Heat-bath dynamics of sequences of 4 letters with forbidden neighbours

Each site of an infinite chain holds one of a, b, c, d. There may be no string db or dc. All allowed configurations have equal weight. At rate 1 each site is redrawn given all the others. Bound the generator's gap Δ in equilibrium.

All bounds are rounded outwards (lower ones down, upper ones up). The percentage width comes from the printed bounds, as does the percentage after “at least”, which is rounded down.

Minus the generator is H = Σhᵢ, with projectors hᵢ = 1 − (conditional average over site i). In each context, with a dot for that site, the odds of a:b:c:d are
1:1:1:1 in a·a a·d b·a b·d c·a c·d
1:1:1:0 in a·b a·c b·b b·c c·b c·c
1:0:0:1 in d·a d·d
Elsewhere its value is forced.
The moves connect all fillings of 2 or more sites, so only constants are invariant.

Path coupling gives Δ ≥ κ if a one-site difference between two copies always heals faster, by κ, than it spreads. The same update rule extends to forbidden configurations, so the copies may pass through those. The difference heals at rate 1, and spreads at the total variation by which it shifts a neighbour's law. When the site beyond is a, b, c, d, that is:
difference | left | right | worst total
a/b | 1/4, 1/4, 1/4, 1/2 | 0, 0, 0, 0 | 1/2
a/c | 1/4, 1/4, 1/4, 1/2 | 0, 0, 0, 0 | 1/2
a/d | 0, 0, 0, 0 | 1/2, 2/3, 2/3, 1/2 | 2/3
b/c | 0, 0, 0, 0 | 0, 0, 0, 0 | 0
b/d | 1/4, 1/4, 1/4, 1/2 | 1/2, 2/3, 2/3, 1/2 | 7/6
c/d | 1/4, 1/4, 1/4, 1/2 | 1/2, 2/3, 2/3, 1/2 | 7/6
So κ = 1 − 7/6 = −1/6, which fails.

On 2 free sites (in parentheses) between fixed ones, the nonzero blocks of H are
a(14 fillings, from aa)a (and 5 more with this spectrum): eigenvalues 0, (4 − √2)/4, 1 (×4), (4 + √2)/4, 2 (×7)
a(10 fillings, from aa)b (and 5 more with this spectrum): characteristic polynomial x(x − 1)³(x − 2)⁴(6x² − 12x + 5), eigenvalues 0, (6 − √6)/6, 1 (×3), (6 + √6)/6, 2 (×4)
d(aa,ab,ac,ad,da,dd)a (and 1 more with this spectrum): [[5,−1,−1,−1,−2,0], [−1,3,−1,−1,0,0], [−1,−1,3,−1,0,0], [−1,−1,−1,5,0,−2], [−2,0,0,0,4,−2], [0,0,0,−2,−2,4]]/4, eigenvalues 0, 1/2, 1 (×2), 3/2, 2
d(aa,ab,ac,da)b (and 1 more with this spectrum): [[7,−2,−2,−3], [−2,4,−2,0], [−2,−2,4,0], [−3,0,0,3]]/6, characteristic polynomial x(x − 1)(3x² − 6x + 2), eigenvalues 0, (3 − √3)/3, 1, (3 + √3)/3

A short certificate, checked exactly, is M = {h₁,h₂} + ΣᵢΣ_P aᵢ(P) Pᵢ ≥ 0, where h = ΣP, with one projector P for each context:
context | a₁, a₂ | 1 − Σa
a·a, a·d, b·a, b·d, c·a, c·d | 0.35, 0.37 | 0.28
a·b, a·c | 0.1, 0.62 | 0.28
b·b, b·c, c·b, c·c | 0.2, 0.52 | 0.28
d·a | 0.9, −0.18 | 0.28
d·d | 0.8, −0.08 | 0.28
The anticommutators have total weight 1 at distance 1, as in H², and farther terms commute and have products ≥ 0. So the translates of M add up to at most H² − 0.28H, and Δ ≥ 0.28.

The transfer matrix on a, b, c, d is [[1,1,1,1], [1,1,1,1], [1,1,1,1], [1,0,0,1]]. From x²(x² − 4x + 2) = 0 its top eigenvalue is 2 + √2, with left vector (1, 0.7071, 0.7071, 1) and right (1, 1, 1, 0.4142). Unrounded, these give P(aa) = 0.104, P(ab) = 0.104, P(ac) = 0.104, P(ad) = 0.043, P(ba) = 0.073, P(bb) = 0.073, P(bc) = 0.073, P(bd) = 0.030, P(ca) = 0.073, P(cb) = 0.073, P(cc) = 0.073, P(cd) = 0.030, P(da) = 0.104, P(dd) = 0.043.

Upper bounds. A test function Σₓe^(ikx)uₓ gives Δ ≤ f/S, its Dirichlet form over its variance, per site. Below, [w] is 1 where the string w occurs and 0 elsewhere. For u = [d] at k = 0, f sums probability × rate × |change|² over one direction of each move that contributes: a(d→a) 0.04289 × 1/4 × 1; a(d→b) 0.04289 × 1/4 × 1; a(d→c) 0.04289 × 1/4 × 1; b(d→a) 0.03033 × 1/4 × 1; b(d→b) 0.03033 × 1/4 × 1; b(d→c) 0.03033 × 1/4 × 1; c(d→a) 0.03033 × 1/4 × 1; c(d→b) 0.03033 × 1/4 × 1; c(d→c) 0.03033 × 1/4 × 1; d(d→a) 0.04289 × 1/2 × 1. S is the Fourier sum of the covariances at all distances, and both come from unrounded values. The best few distinct bounds from each length of string, with k the best multiple of π/2 or π/3 for each u:
u | mean | covariance at distance 0, 1, … | k | S | f | Δ ≤
[a] | 0.354 | 0.229, −0.0214, −0.00368 | π | 0.2652 | 0.1967 | 0.742
[d] | 0.146 | 0.125, 0.0214, 0.00368 | 0 | 0.1768 | 0.09911 | 0.561
[a] − [d] | 0.207 | 0.457, −0.0429, −0.00736 | π | 0.5303 | 0.3905 | 0.737
[b] − [d] | 0.104 | 0.386, 0.0751, 0.0129 | 0 | 0.5669 | 0.3262 | 0.576
[da] | 0.104 | 0.0928, −0.0107, −0.00184 | π/3 | 0.08462 | 0.07636 | 0.903
[dd] | 0.0429 | 0.0411, 0.0107, 0.00184 | 0 | 0.0669 | 0.0630 | 0.942
Optimizing u on 2, 3, 4, 5 sites (10, 34, 116, 396 parameters, 0.8 s) gives Δ ≤ 0.4519, 0.4512, 0.4511, 0.4511 at k = 0.

Lower bounds. Let εₘ be the least nonzero level of m consecutive terms with the worst fixed boundary. Terms more than 1 apart commute, so their products are ≥ 0, and ‖h‖ ≤ 1. Squaring the block and adding its translates, as Knabe did, then gives Δ ≥ (mεₘ − 1)/(m − 1). Gosset and Mozgunov's weights j(m + 1 − j) on the terms give (25/21)(ε₄ − 1/5) at m = 4. More flexibly, a semidefinite program makes Σᵢⱼhᵢhⱼ/(m − |i − j|) − γΣhᵢ/m + Y⊗1 − 1⊗Y ≥ 0 on the block, where Y acts on the excited states of m − 1 terms, within each class of strings that they connect. Over all translates Y cancels and only distant products are missing, so H² ≥ γH and Δ ≥ γ.
m | largest matrix | εₘ ≥ | that boundary | Knabe | Gosset–Mozgunov | unknowns in Y | γ | seconds
2 | 14 | 0.4226 | d…b | none | none | 56 | 0.439 | 0.06
3 | 48 | 0.4226 | d…b | 0.1339 | 0.170 | 858 | 0.4500 | 0.6
4 | 164 | 0.4226 | d…b | 0.230 | 0.265 | – | not run | 0.1

What mattered at m = 3. Each version of that inequality is limited by a worst block state (uncertified), whose products at distance 0, 1, … add up to about the best γ, in units of its energy. With Y = 0 it has 37, 50, 13% of its energy on successive terms (averaged over degenerate states), whereas Y forces equal shares.
version | % of its energy in the leading contexts | products by distance | γ
Y = 0 | d·a: 31, a·a: 28, a·b: 13, a·c: 13, the rest: 15 | 1.000, −0.866, ≈0 | 0.1339
no products beyond distance 1 | a·a: 23, a·d: 16, b·a: 12, c·a: 12, the rest: 37 | 1.000, −0.557 | 0.4430
full | a·a: 22, b·a: 14, c·a: 14, a·d: 12, the rest: 38 | 1.000, −0.552, 0.002 | 0.4500

So 0.4500 ≤ Δ ≤ 0.4511, a width of 0.24% of the upper bound. The level ε₄ ≤ 0.4227, with 33, 46, 17, 4% of its energy on successive terms (averaged over its degenerate states), lies at least 6.0% below Δ: the ends put it inside the bulk gap.